Moment hierarchy for a compass–Γ-type model on a six-coordinated hexagonal net, K = (1, 1), Γ = 0.5

Spins 1/2 with Pauli matrices σ = (X, Y, Z) sit on an infinite six-coordinated hexagonal net. Its 3D cell has three sites (A1 to A3), and A2(1,1,0) is A2 shifted by (1,1,0) cells. Each cell's nine bonds form two symmetry classes:
class 1, K₁ = 1: x-bonds A1–A2(1,1,0), A1–A3(0,1,−1), A2–A3(−1,0,0); y-bonds A1–A2, A1–A3(0,0,−1), A2–A3 (making a connected net)
class 2, K₂ = 1: z-bonds A1–A1(1,1,0), A2–A2(1,0,0), A3–A3(0,1,0) (making chains)
H = Σ K σᵞᵢσᵞⱼ + Γ Σ (σᵅᵢσᵝⱼ + σᵝᵢσᵅⱼ) counts each bond once, with Γ = 0.5. Here γ is the bond's own axis, and α and β are the other two. Bound the ground-state energy per site, e.

Bounds and proved ranges are rounded outwards (lower ends down, upper ends up). Gaps and percentages come from the printed numbers.

Let k₁, k₂ be the means of ⟨σᵞσᵞ⟩ over each class and g₁, g₂ those of ⟨σᵅσᵝ + σᵝσᵅ⟩ over each class. Then e = 2k₁ + k₂ + g₁ + 0.5 g₂. A symmetry that permutes the bonds' axes permutes X, Y and Z with them, by a rotation that includes time reversal if the permutation is odd. One bond is diagonal in Bell states, with levels −1, −1, 0, 2. Term by term, e ≥ −3 × 1 = −3.0000.

Any state bounds e from above. These repeat a unit along the given cell vectors, perhaps with commuting or disjoint gates on top, so that interval arithmetic can evaluate them on the infinite lattice.
optimized unit | repeated by | e ≤
six unentangled spins | (1,0,0) (0,1,0) (0,0,2) | −1.5 + 10⁻⁶
six spins with 18 commuting gates exp(−iθSᶻSᶻ), one a bond, in local axes | (1,0,0) (0,1,0) (0,0,2) | −1.5717
one 12-site cluster | (1,2,0) (1,0,0) (0,0,2) | −1.5361
one 12-site cluster joined by three 4-site gates | (1,2,0) (1,0,0) (0,0,2) | −1.5546

The matrix ⟨P†Q⟩ over any list of operators is positive semidefinite in every state. A ground state averaged over symmetries keeps its energy, so entries can be equated under translations and 6 point operations, and many vanish or coincide by spin symmetries and time reversal. Optimizing over the remaining entries, or moments, is a semidefinite program, whose dual certificate is verified in interval arithmetic. The list is centred on A1, with 1 included, and reach is the sum of an operator's sites' distances from the centre, in bonds. For example, with A1, A2(1,1,0), A2, A1(1,1,0) as sites 0 to 3, the matrix's real part includes
P \ Q | X₀ | X₁ | Y₃ | iZ₀Y₂ | iZ₀Z₁
X₀ | 1 | k₁ | ⟨X₀Y₃⟩ | k₁ | ⟨Y₀Z₁⟩
X₁ | k₁ | 1 | ⟨X₁Y₃⟩ | 0 | ⟨Z₀Y₁⟩
Y₃ | ⟨X₀Y₃⟩ | ⟨X₁Y₃⟩ | 1 | 0 | 0
iZ₀Y₂ | k₁ | 0 | 0 | 1 | ⟨Z₁Y₂⟩
iZ₀Z₁ | ⟨Y₀Z₁⟩ | ⟨Z₀Y₁⟩ | 0 | ⟨Z₁Y₂⟩ | 1

rung | operators added (how many) | moments | e ≥ | relative gap to −1.5717 | uncertified k₁, k₂, g₁, g₂ | seconds
1 | X, Y, Z to reach 1 (21); H's own bond strings to reach 1 (18) | 72 | −2.0932 | 33% | −0.54, −0.54, −0.32, −0.32 | <0.1
2 | X, Y, Z to reach 2 (93); H's own bond strings to reach 2 (27) | 584 | −1.9856 | 26% | −0.50, −0.50, −0.31, −0.33 | 0.3
3 | other Pauli strings on bonds to reach 2 (54) | 1127 | −1.7683 | 13% | −0.44, −0.45, −0.29, −0.30 | 0.7
4 | X, Y, Z to reach 3 (285) | 2290 | −1.7423 | 11% | −0.43, −0.44, −0.29, −0.31 | 6

Starting from rung 3's −1.7683, each group of operators is either dropped or extended by one shell:
operators | e ≥ if dropped | next reach (how many) | moments | e ≥ if extended
X, Y, Z | −1.8950 | 3 (285) | 2290 | −1.7423
H's own bond strings | −1.8087 | not run | – | –
other Pauli strings on bonds | −1.9856 | not run | – | –
Dropping other Pauli strings on bonds costs most, 0.2173 or 111% of that rung's gap.

Rung 4 raises the −3.0000 found by hand to −1.7423, with a separate certificate that isn't printed. So −1.7423 ≤ e ≤ −1.5717, which is 0.0717 to 0.2423 below the unentangled state's −1.5. Diagonalizing 15 sites with periods (1,2,0) (1,0,1) (1,−1,−1) gives an uncertified −1.4343, which the upper bound rules out for the infinite lattice. Minimizing and maximizing a mean under rung 3 and e ≤ −1.5717 bounds it too.
symmetry-averaged mean | rung 4, uncertified | best trial state | proved range
k₁ | −0.430 | −0.523 | −0.616 to −0.145
k₂ | −0.441 | −0.100 | −0.835 to 0.069
g₁ | −0.288 | −0.001 | not run
g₂ | −0.307 | −0.850 | −0.984 to 0.219

At other values of Γ, rung 3 and a state with commuting gates, its repeating unit and angles chosen afresh for each row, give these bounds, beside the rung's uncertified means:
Γ | e ≥ | e ≤ | relative gap | k₁ | k₂ | g₁ | g₂
−0.1 | −1.5056 | −1.2464 | 21% | −0.49 | −0.48 | 0.13 | 0.18
0.1 | −1.5032 | −1.2400 | 21% | −0.49 | −0.49 | −0.13 | −0.15
0.3 | −1.6144 | −1.4085 | 15% | −0.47 | −0.47 | −0.22 | −0.23
0.7 | −1.9647 | −1.7480 | 12% | −0.40 | −0.42 | −0.36 | −0.36
0.9 | −2.1975 | −1.9350 | 14% | −0.35 | −0.38 | −0.41 | −0.42
1.3 | −2.7476 | −2.4611 | 12% | −0.25 | −0.28 | −0.48 | −0.54